A particle in a polyiamond of 28 triangles

·· ·· ▲A ▼B ▲C ▼D ·· ··
·· ▲E ▼F ▲G ▼H ▲I ·· ··
·· ▼J ▲K ▼L ▲M ▼N ▲O ··
▼P ▲Q ▼R ▲S ▼T ▲U ▼V ▲W
▲X ▼Y ▲Z ▼a ·· ▼b ·· ··

These equilateral triangles of side 1 are joined along their common edges. Bound the lowest eigenvalue λ₁ of the continuum −∇² with hard walls. Then enclose the next levels.

Bounds are rounded outwards (lower ones down, upper ones up), and the tabulated levels μ are rounded down. Gaps and ratios come from the printed bounds.

The area is 7√3, so Faber–Krahn gives λ₁ ≥ 1.498. Along the three lattice directions, chord lengths ℓ are at most (4, 4, 4) in T; (5, 4, 3) in G, H, L and R; (4, 4, 3) in I, M, N and S. Each chord costs at least π²/ℓ², |∇ψ|² is 2/3 of the three squared derivatives' sum, and no triangle, listed or not, has a smaller Σ1/ℓ² than the first, so λ₁ ≥ (2π²/3)(1/16 + 1/16 + 1/16) ≥ 1.233.

Crouzeix–Raviart functions are linear on each triangle and match only at edge midpoints. Their lowest level μ obeys μu = 16u − 4s, where s sums u over the other edges of an edge's two triangles. By Collatz–Wielandt, the largest s/u for any positive u on the 33 inner edges bounds μ from below:

edge | u | s | s/u ≤
AB | 15 | 32 + 21 = 53 | 3.534
AF | 32 | 15 + 34 + 63 = 112 | 3.500
BC | 21 | 15 + 18 + 42 = 75 | 3.572
CD | 18 | 21 + 42 = 63 | 3.500
CH | 42 | 21 + 18 + 67 + 44 = 150 | 3.572
EF | 34 | 32 + 25 + 63 = 120 | 3.530
EJ | 25 | 34 + 55 = 89 | 3.560
FG | 63 | 32 + 34 + 67 + 89 = 222 | 3.524
GH | 67 | 42 + 63 + 89 + 44 = 238 | 3.553
GL | 89 | 63 + 67 + 90 + 98 = 318 | 3.574
HI | 44 | 42 + 67 + 47 = 156 | 3.546
IN | 47 | 44 + 79 + 44 = 167 | 3.554
JK | 55 | 25 + 90 + 79 = 194 | 3.528
KL | 90 | 89 + 55 + 79 + 98 = 321 | 3.567
KR | 79 | 55 + 90 + 61 + 76 = 282 | 3.570
LM | 98 | 89 + 90 + 79 + 92 = 350 | 3.572
MN | 79 | 47 + 98 + 92 + 44 = 281 | 3.557
MT | 92 | 98 + 79 + 81 + 70 = 328 | 3.566
NO | 44 | 47 + 79 + 31 = 157 | 3.569
OV | 31 | 44 + 44 + 21 = 109 | 3.517
PQ | 27 | 61 + 35 = 96 | 3.556
QR | 61 | 79 + 27 + 35 + 76 = 217 | 3.558
QY | 35 | 27 + 61 + 16 + 20 = 124 | 3.543
RS | 76 | 79 + 61 + 81 + 50 = 271 | 3.566
ST | 81 | 92 + 76 + 50 + 70 = 288 | 3.556
Sa | 50 | 76 + 81 + 20 = 177 | 3.540
TU | 70 | 92 + 81 + 44 + 32 = 249 | 3.558
UV | 44 | 31 + 70 + 32 + 21 = 154 | 3.500
Ub | 32 | 70 + 44 = 114 | 3.563
VW | 21 | 31 + 44 = 75 | 3.572
XY | 16 | 35 + 20 = 55 | 3.438
YZ | 20 | 35 + 16 + 20 = 71 | 3.550
Za | 20 | 50 + 20 = 70 | 3.500

So μ ≥ 16 − 4×318/89 = 152/89, from GL. Liu's bound 1/λ₁ ≤ 1/μ + (0.1893h)² allows for what such functions miss on triangles of side h. With h = 1 it gives λ₁ ≥ 1.609. From above, take a continuous piecewise linear ψ with these values on the lattice with h = 1/2, where dots lie on the wall:

             ·   ·   ·   ·   ·
           ·   4   5   2   ·
         ·   7  10   8   ·
       ·   8  14  15  10   ·
     ·   6  14  19  17  10   ·
       ·  10  18  20  16   8   ·
 ·   ·   ·  12  17  17  12   6   ·
   ·   2   7  12  12  10   6   2   ·
     ·   4   7   6   ·   3   ·   ·   ·
   ·   1   3   3   ·   ·   ·
 ·   ·   ·   ·   ·       ·

With Σψ² = 4481 and Σψψ′ = 11661 over neighbouring pairs, λ₁ ≤ 32(13443 − 11661)/(13443 + 11661) ≤ 2.272. On finer meshes, the same two methods give:

h | edges | μ | lower | upper | gap/upper | time
1/2 | 150 | 1.962 | 1.928 | 2.263 | 15% | 20 ms
1/4 | 636 | 2.0368 | 2.027 | 2.148 | 5.6% | 30 ms
1/8 | 2616 | 2.066 | 2.063 | 2.110 | 2.2% | 80 ms
1/16 | 10608 | 2.0779 | 2.077 | 2.096 | 0.91% | 1.2 s (also bounding λ₂ to λ₉)

The finest mesh also proves λ₂ ≥ ρ = 4.2. For a normalized trial state u of energy Λ < ρ and a field σ with div σ = −Λu, let η² = ∫|σ − ∇u|². Lehmann–Goerisch gives 1/λ₁ ≤ 1/Λ + ρη²/(Λ²(ρ − Λ)).

degree | triangles | η² | lower | upper Λ | gap/upper | time
2 | 112 | 0.033 | 2.045 | 2.110 | 3.1% | 20 ms
4 | 112 | 0.0084 | 2.074 | 2.0915 | 0.84% | 30 ms
2 | 212, graded | 0.00458 | 2.0812 | 2.0903 | 0.44% | 20 ms
4 | 312, graded | 4.0×10⁻⁵ | 2.086208 | 2.086288 | 0.0038% | 70 ms

With λ₆ ≥ 9.5 and five trial states of degree 4, the matrix form of the same bound gives:

level | Liu, h = 1/16 | lower | upper | upper over λ₁'s
2 | 4.202 | 4.21921 | 4.21945 | 2.02
3 | 5.125 | 5.14458 | 5.14487 | 2.47
4 | 7.048 | 7.06547 | 7.06566 | 3.39
5 | 8.436 | 8.4639 | 8.4652 | 4.06